Certifying the spin gap of an 11-site piece of the triangular lattice in the attractive Hubbard model

The sites, with one orbital each, lie on a triangular grid:

 1   2       3
   4   5   6   7
         8
   9  10  11

The 15 nearest-neighbour bonds are 1–2, 4–5–6–7, 9–10–11, 1–4, 2–4, 2–5, 3–6, 3–7, 5–8, 6–8, 8–10 and 8–11. The Hamiltonian is H = −Σ tᵢⱼhᵢⱼ + U Σ nᵢ↑nᵢ↓, where hᵢⱼ = Σσ (c†ᵢσ cⱼσ + h.c.) hops along a bond. The hopping tᵢⱼ is −0.5 on 8–10, and −1 on the other bonds, with U = −4.

For 10 electrons in this finite lattice model, E(S) is the lowest energy with total spin S. Which spin lies lowest, and by how much?

Bounds are rounded outwards (lower ones down, upper ones up). Gaps and percentages come from the rounded numbers.

The one-electron levels are −1.927, −1.679, −1.387, −1 (twice), −0.746, 0.072, 0.732, 1.721, 2.167 and 3.048, so 10 free electrons close a shell below a gap of 0.254. Lieb's theorem for attraction gives a singlet ground state, but not the size of the gap. The table has the first four of the six possible spins.

S | multiplets | free electrons | E(S) ≤ (Lanczos vector)
0 | 60,984 | −13.99 | −27.046
1 | 98,010 | −13.73 | −24.982
2 | 45,375 | −12.66 | −21.756
3 | 8,470 | −10.54 | −17.157

The trial states suggest Δ = E(1) − E(0) ≈ 2.064, but a positive lower bound on Δ needs a lower bound on E(1) above −27.046. We minimize ⟨H⟩ over moments for which ⟨A†B⟩ is a positive semidefinite matrix, and verify the dual solution in interval arithmetic. The sector enters as ⟨A†Z⟩ = 0 for Z = Σnᵢ − 10 and the total Sᶻ − S and S⁺, which annihilate a multiplet's top state. Moments are averaged over the four permutations of the sites that preserve H. Rung 0 draws A and B from 1, cᵢσ, nᵢ, nᵢ↑nᵢ↓, cᵢ↑cᵢ↓ and the spins Sᵢ, and each later rung adds a family, all together with adjoints, spin-rotated images and i ↔ j.

rung | added | moments | seconds | E(0) ≥ | E(1) ≥ | Δ ≥ | Δ ≤
0 | – | 282 and 515 | 0.3 | −33.987 | −29.733 | −2.687 | 9.005
1 | nᵢ↓cᵢ↑ on the 11 sites | 394 and 739 | 0.4 | −28.237 | −26.310 | 0.736 | 3.255
2 | c†ⱼ↓cᵢ↑cᵢ↓ on the 15 bonds | 918 and 1784 | 3.2 | −27.897 | −25.916 | 1.130 | 2.915
3 | nᵢcⱼ↑ on the 15 bonds | 1733 and 3397 | 17 | −27.279 | −25.344 | 1.702 | 2.297

Rung 1 is the first to prove Δ > 0, and the last bracket is 29% as wide as the expected gap. For the other spins, rung 0 without the condition on S⁺ gives E(S) ≥ −24.661 for all S ≥ 2. So the ground state is a singlet, and these bounds put every other spin at least 1.702 higher. The differences of each rung's two lower bounds, 1.927, 1.981 and 1.935 from rung 1 on, are only estimates. At rung 2, a rotation-invariant mixture with only ⟨S²⟩ ≥ 2 has 918 moments and gives E(1) ≥ −27.897, a loss of 1.981. Keeping Sᶻ = 1 but dropping the condition on S⁺ gives −25.916, with no loss at these digits.

Some uncertified moments at rung 3, beside the symmetry-averaged trial states', are:

moment | S = 0, optimum | S = 0, trial | S = 1, optimum | S = 1, trial
⟨Sᶻ₁⟩ | 0.000 | 0.000 | 0.094 | 0.095
⟨Sᶻ₂⟩ | 0.000 | 0.000 | 0.081 | 0.057
⟨Sᶻ₃⟩ | 0.000 | 0.000 | 0.114 | 0.215
⟨Sᶻ₅⟩ | 0.000 | 0.000 | 0.088 | 0.071
⟨Sᶻ₆⟩ | 0.000 | 0.000 | 0.091 | 0.090
⟨Sᶻ₈⟩ | 0.000 | 0.000 | 0.103 | 0.109
⟨Sᶻ₉⟩ | 0.000 | 0.000 | 0.054 | 0.014
⟨Sᶻ₁₀⟩ | 0.000 | 0.000 | 0.095 | 0.027
⟨h₁₂⟩ | −0.614 | −0.537 | −0.747 | −0.755
⟨h₂₄⟩ | −0.913 | −0.919 | −0.981 | −1.038
⟨h₂₅⟩ | −0.768 | −0.772 | −0.758 | −0.792
⟨h₃₆⟩ | −0.724 | −0.718 | −0.781 | −0.817
⟨h₃₇⟩ | −0.977 | −1.160 | −0.853 | −0.655
⟨h₅₆⟩ | −0.742 | −0.725 | −0.742 | −0.753
⟨h₅₈⟩ | −0.799 | −0.792 | −0.755 | −0.828
⟨h₆₈⟩ | −0.909 | −0.942 | −0.848 | −0.857
electrons per orbital at −1.679 | 1.799 | 1.767 | 1.820 | 1.827
electrons per orbital at −1.387 | 1.663 | 1.676 | 1.543 | 1.724
electrons per orbital at −1.000 | 1.533 | 1.621 | 1.533 | 1.462
electrons per orbital at −0.746 | 0.843 | 0.672 | 0.986 | 0.994

For other values of U the first rungs give these lower bounds on Δ.

U | E(0) ≤ | E(1) ≤ | difference | rung 1 | rung 2
−8 | −44.177 | −39.127 | 5.050 | 2.974 | 3.597
−2 | −19.806 | −18.835 | 0.971 | 0.420 | 0.583
1 | −11.669 | −11.726 | −0.057 | −0.282 | −0.212
2 | −9.993 | −10.042 | −0.049 | −0.815 | −0.650
4 | −7.726 | −7.780 | −0.054 | −1.642 | −1.439
8 | −5.658 | −5.724 | −0.066 | −2.233 | −2.074
16 | −4.311 | −4.382 | −0.071 | −2.437 | −2.350